Rydberg blockade on a 14-site fragment of the face-centred cubic lattice, at detuning Δ = 6

Among 14 atoms, the blockaded pairs are 1–4, 1–8, 1–10, 1–12, 2–4, 2–5, 2–10, 2–11, 2–13, 3–5, 3–9, 3–11, 3–14, 4–6, 4–10, 4–12, 4–13, 5–7, 5–11, 5–13, 5–14, 6–12, 7–14, 8–10, 9–11, 10–12, 10–13, 11–13, 11–14. No such pair may be doubly excited. In units of half the Rabi frequency, H = −Σ σˣᵢ − Δk on the allowed configurations, where k counts excited atoms and Δ = 6. Bound the lowest energy E₀.

Bounds, including those on Hψ/ψ, ⟨k⟩ and the cliques' levels, are rounded outwards (lower ones down, upper ones up). Widths come from the printed bounds.

Keeping the blockade only inside the cliques {1,8}, {2,4,10,13}, {3,9,11}, {5,7,14}, {6,12} enlarges the space, which can only lower the energy. Each clique is then a superatom whose drive grows as √size, with lowest level −(6 + √(36 + 4×4))/2 > −6.606, −(6 + √(36 + 4×3))/2 > −6.465 and −(6 + √(36 + 4×2))/2 > −6.317, so E₀ ≥ −6.606 − 2×6.465 − 2×6.317 = −32.17.

Off-diagonal elements are ≤ 0, so E₀ ≥ min Hψ/ψ for any ψ > 0 (Barta). The N(k) configurations with k excitations leave at most F(k) atoms free to be excited. Take ψ = 2.3ᵏ. Then Hψ/ψ (last column) is lowest for an excited set that leaves the most free:
k | N | such a set | its free atoms | F | −k/2.3 − 6k − 2.3F ≥
0 | 1 | {} | {1…14} | 14 | −32.2
1 | 14 | {6} | {1,2,3,5,7…11,13,14} | 11 | −31.74
2 | 62 | {1,6} | {2,3,5,7,9,11,13,14} | 8 | −31.27
3 | 104 | {1,6,7} | {2,3,9,11,13} | 5 | −30.81
4 | 73 | {1,2,6,7} | {3,9} | 2 | −30.34
5 | 18 | {1,2,3,6,7} | {} | 0 | −32.18
So this ψ gives E₀ ≥ −32.20. From above, ψ = 4.9ᵏ weights the rows by N×24.01ᵏ, mostly k = 4 (14.3%) and k = 5 (84.8%). The unrounded weights give ⟨k⟩ ≥ 4.839, so E₀ ≤ −(6 + 2/4.9)⟨k⟩ ≤ −31.00.

Now let ψ be any function of k. Barta gives E₀ ≥ −31.66 if every ratio r(k) = ψ(k+1)/ψ(k) has F(k)r(k) ≤ 31.66 − 6k − k/r(k−1). Rounding each down:
  r(0) = 31.66/14 → 2.261
  r(1) = (31.66 − 6 − 1/2.261)/11 → 2.292
  r(2) = (31.66 − 12 − 2/2.292)/8 → 2.348
  r(3) = (31.66 − 18 − 3/2.348)/5 → 2.476
  r(4) = (31.66 − 24 − 4/2.476)/2 → 3.022
and finally 31.66 − 30 − 5/3.022 ≈ 0.0055 ≥ 0. This is a tridiagonal eigenproblem with squared off-diagonals (k+1)F(k) = 14, 22, 24, 20, 10. Rayleigh's upper bound replaces F(k) by its mean (k+1)N(k+1)/N(k), giving 14, 2²×62/14 ≈ 17.7, 3²×104/62 ≈ 15.1, 4²×73/104 ≈ 11.2, 5²×18/73 ≈ 6.16.

Or each excited atom brings its own factor:
atoms | neighbours | factor | true occupation ≈
6, 7, 8, 9 | 6: {4,12} | 3.06 | 0.72
1, 3, 12, 14 | 1: {4,8,10,12} | 3.04 | 0.24
2, 13 | 2: {4,5,10,11,13} | 3.04 | 0.48
4, 5, 10, 11 | 4: {1,2,6,10,12,13} | 0.29 | <0.0001
Of the 272 configurations, none is worse than the first of these three:
  {1,2,3,6,7} excited, none free: −30 − 3/3.04 − 2/3.06 ≥ −31.641
  none excited, all free: −6×3.04 − 4×0.29 − 4×3.06 ≥ −31.640
  {2,3,6,7,8} excited, none free: −30 − 2/3.04 − 3/3.06 ≥ −31.639
So E₀ ≥ −31.641, against −32.20 with one factor.

Barta's and Rayleigh's bounds, each optimized separately, with parameters counted after symmetry and widths relative to the 1.4067 that driving provably gains below −30:
  ψ(k), from the two tridiagonal eigenvalues (5 parameters): [−31.6557, −31.0121], 46%
  a factor per excited atom (4 parameters): [−31.6397, −31.3721], 19%
  × a function of k (8 parameters): [−31.5888, −31.3722], 15%
  × a factor per free atom (11 parameters): [−31.4162, −31.4058], 0.74%
  × second-neighbour pair factors (14 parameters): [−31.4154, −31.4058], 0.68%
  eigenvector (all 272 configurations): [−31.4068, −31.4067]

Eigenvectors also give E₀ ≥ −30.2126 at Δ = 5.75 and −32.6049 at 6.25. By concavity in Δ, the ground state's ⟨k⟩ lies between 4(31.4067 − 30.2126) = 4.7764 and 4(32.6049 − 31.4067) = 4.7928. So a measurement finds one of the 18 maximum independent sets with probability ≥ ⟨k⟩ − 4 ≥ 0.7764 (numerically 0.80).